A sum of squares for five Pauli strings on two qubits

Each site has a spin ½ with Pauli matrices X, Y, Z, and a string is a product of these. Enclose the lowest eigenvalue E₀ of
  (a) H = −3Y₂ − 3Z₁X₂ − X₁Z₂ − 3Z₁Z₂ − Z₁Y₂
  (b) H = Y₂ + Z₁X₂ + X₁Z₂ + Z₁Z₂ − Z₁Y₂
  (c) H = Y₂ + 2Z₁X₂ − 4X₁Z₂ + 4Z₁Z₂ − 4Z₁Y₂

Bounds are rounded outwards (lower ones down, upper ones up). Unless stated otherwise, percentages come from the rounded numbers as printed.

(a) Giving each term its own lowest eigenvalue, E₀ ≥ −11. The aim is to write the energy as a constant plus squares A†A, whose means cannot be negative. In A†A, two strings with real coefficients leave a cross term only if they commute, and a relative factor i reverses that. Take
  A₁ = 3Z₁ + X₁ − 6Z₂ − 3iX₂ − iZ₁X₂ + 3iZ₁Y₂
    A₁†A₁ = 65 − 36Z₁Z₂ − 36Z₁X₂ − 36Y₂ − 12X₁Z₂ − 2Y₁X₂ + 6Y₁Y₂ − 12Z₁Y₂ + 6Z₁
  A₂ = 3Z₁X₂ − 2X₁Z₂ + Z₁Y₂ − 2X₂
    A₂² = 18 − 12Y₁Y₂ − 12Z₁ + 4Y₁X₂
Let W = 2A₁†A₁ + A₂², and compare it with the energy term by term:
operator | coefficient in W | in 24H
Y₂ | 2·(−36) = −72 | −72
Z₁X₂ | 2·(−36) = −72 | −72
X₁Z₂ | 2·(−12) = −24 | −24
Z₁Z₂ | 2·(−36) = −72 | −72
Z₁Y₂ | 2·(−12) = −24 | −24
Y₁X₂ | 2·(−2) + 4 = 0 | 0
Y₁Y₂ | 2·6 − 12 = 0 | 0
Z₁ | 2·6 − 12 = 0 | 0
1 | 2·65 + 18 = 148 | 0
So 24H = W − 148. As ⟨W⟩ ≥ 0, E₀ ≥ −37/6 ≥ −6.1667.

For an upper bound, take the state (unnormalized, with Z = 1 on ↑):
  6|↑↑⟩ + (2 + 3i)|↑↓⟩ + (1 + i)|↓↑⟩ + (−2 − i)|↓↓⟩ on sites 1 and 2, with ⟨Y₂⟩ = 19/28, ⟨X₁Z₂⟩ = ⟨Z₁Z₂⟩ = 13/28, ⟨Z₁X₂⟩ = 15/28, ⟨Z₁Y₂⟩ = 17/28
This gives ⟨H⟩ = −3·(19/28) − 3·(15/28) − 13/28 − 3·(13/28) − 17/28 = −171/28 ≤ −6.1071.

Hence −6.1667 ≤ E₀ ≤ −6.1071, a gap of 0.98% of the trial energy's depth below the spectrum's mean (at 0). Numerically (uncertified) E₀ ≈ −6.1415, so the upper bound has 58% of the slack. Of the unrounded lower bound's slack in the ground state, in shares rounded to add up, the squares in turn hold 7%, 93%.

(b) Term by term, E₀ ≥ −5. Take
  A₁ = 4 + 6Y₂ + (1 + 2i)Z₁X₂ + 4iX₁X₂
    A₁†A₁ = 73 + 48Y₂ + 8Z₁X₂ + 24Z₁Z₂ + 48X₁Z₂ − 8Y₁
  A₂ = 6 − 10Z₁Y₂ − 3iX₂ + 5iZ₂ + iX₁Y₂
    A₂†A₂ = 171 − 120Z₁Y₂ + 60Z₁Z₂ + 100Z₁X₂ + 20Y₁
Let W = 5A₁†A₁ + 2A₂†A₂:
operator | in W | in 240H
Y₂ | 5·48 = 240 | 240
Z₁X₂ | 5·8 + 2·100 = 240 | 240
X₁Z₂ | 5·48 = 240 | 240
Z₁Z₂ | 5·24 + 2·60 = 240 | 240
Z₁Y₂ | 2·(−120) = −240 | −240
Y₁ | 5·(−8) + 2·20 = 0 | 0
1 | 5·73 + 2·171 = 707 | 0
So 240H = W − 707. Thus E₀ ≥ −707/240 ≥ −2.9459.

For an upper bound, take the state:
  |↑↑⟩ + (−1 + i)|↑↓⟩ − 3|↓↑⟩ + (−1 + 2i)|↓↓⟩ on sites 1 and 2, with ⟨Y₂⟩ = −10/17, ⟨X₁Z₂⟩ = −12/17, ⟨Z₁X₂⟩ = −8/17, ⟨Z₁Y₂⟩ = 14/17, ⟨Z₁Z₂⟩ = −5/17
This gives ⟨H⟩ = −10/17 − 8/17 − 12/17 − 5/17 − 14/17 = −49/17 ≤ −2.8823.

Hence −2.9459 ≤ E₀ ≤ −2.8823, a gap of 2.2% of the trial energy's depth below the spectrum's mean (at 0). Numerically E₀ ≈ −2.9093, so the lower bound has 58% of the slack. The squares hold 24%, 76%.

(c) Term by term, E₀ ≥ −15. Take
  A₁ = Y₁ − 2X₁X₂ − 4Z₁X₂ + 5Y₁Y₂
    A₁² = 46 + 10Y₂ + 20Z₁Z₂ − 40X₁Z₂
  A₂ = 2Z₁ + 5X₂ − 4iZ₁Z₂ − 2iZ₁Y₂
    A₂†A₂ = 49 + 20Z₁X₂ − 40Z₁Y₂ + 20Z₁Z₂
Let W = A₁² + A₂†A₂:
operator | in W | in 10H
Y₂ | 10 | 10
Z₁X₂ | 20 | 20
X₁Z₂ | −40 | −40
Z₁Z₂ | 20 + 20 = 40 | 40
Z₁Y₂ | −40 | −40
1 | 46 + 49 = 95 | 0
So 10H = W − 95. Thus E₀ ≥ −19/2 = −9.5.

For an upper bound, take the state:
  4|↑↑⟩ + (−3 + 5i)|↑↓⟩ + 7|↓↑⟩ + (2 − 4i)|↓↓⟩ on sites 1 and 2, with ⟨Y₂⟩ = −16/119, ⟨X₁Z₂⟩ = 108/119, ⟨Z₁X₂⟩ = −52/119, ⟨Z₁Y₂⟩ = 96/119, ⟨Z₁Z₂⟩ = −47/119
This gives ⟨H⟩ = −16/119 + 2·(−52/119) − 4·(108/119) + 4·(−47/119) − 4·(96/119) = −1124/119 ≤ −9.4453.

Hence −9.5 ≤ E₀ ≤ −9.4453, a gap of 0.58% of the trial energy's depth below the spectrum's mean (at 0). Numerically E₀ ≈ −9.4689, so the lower bound has 57% of the slack. The squares hold 77%, 23%.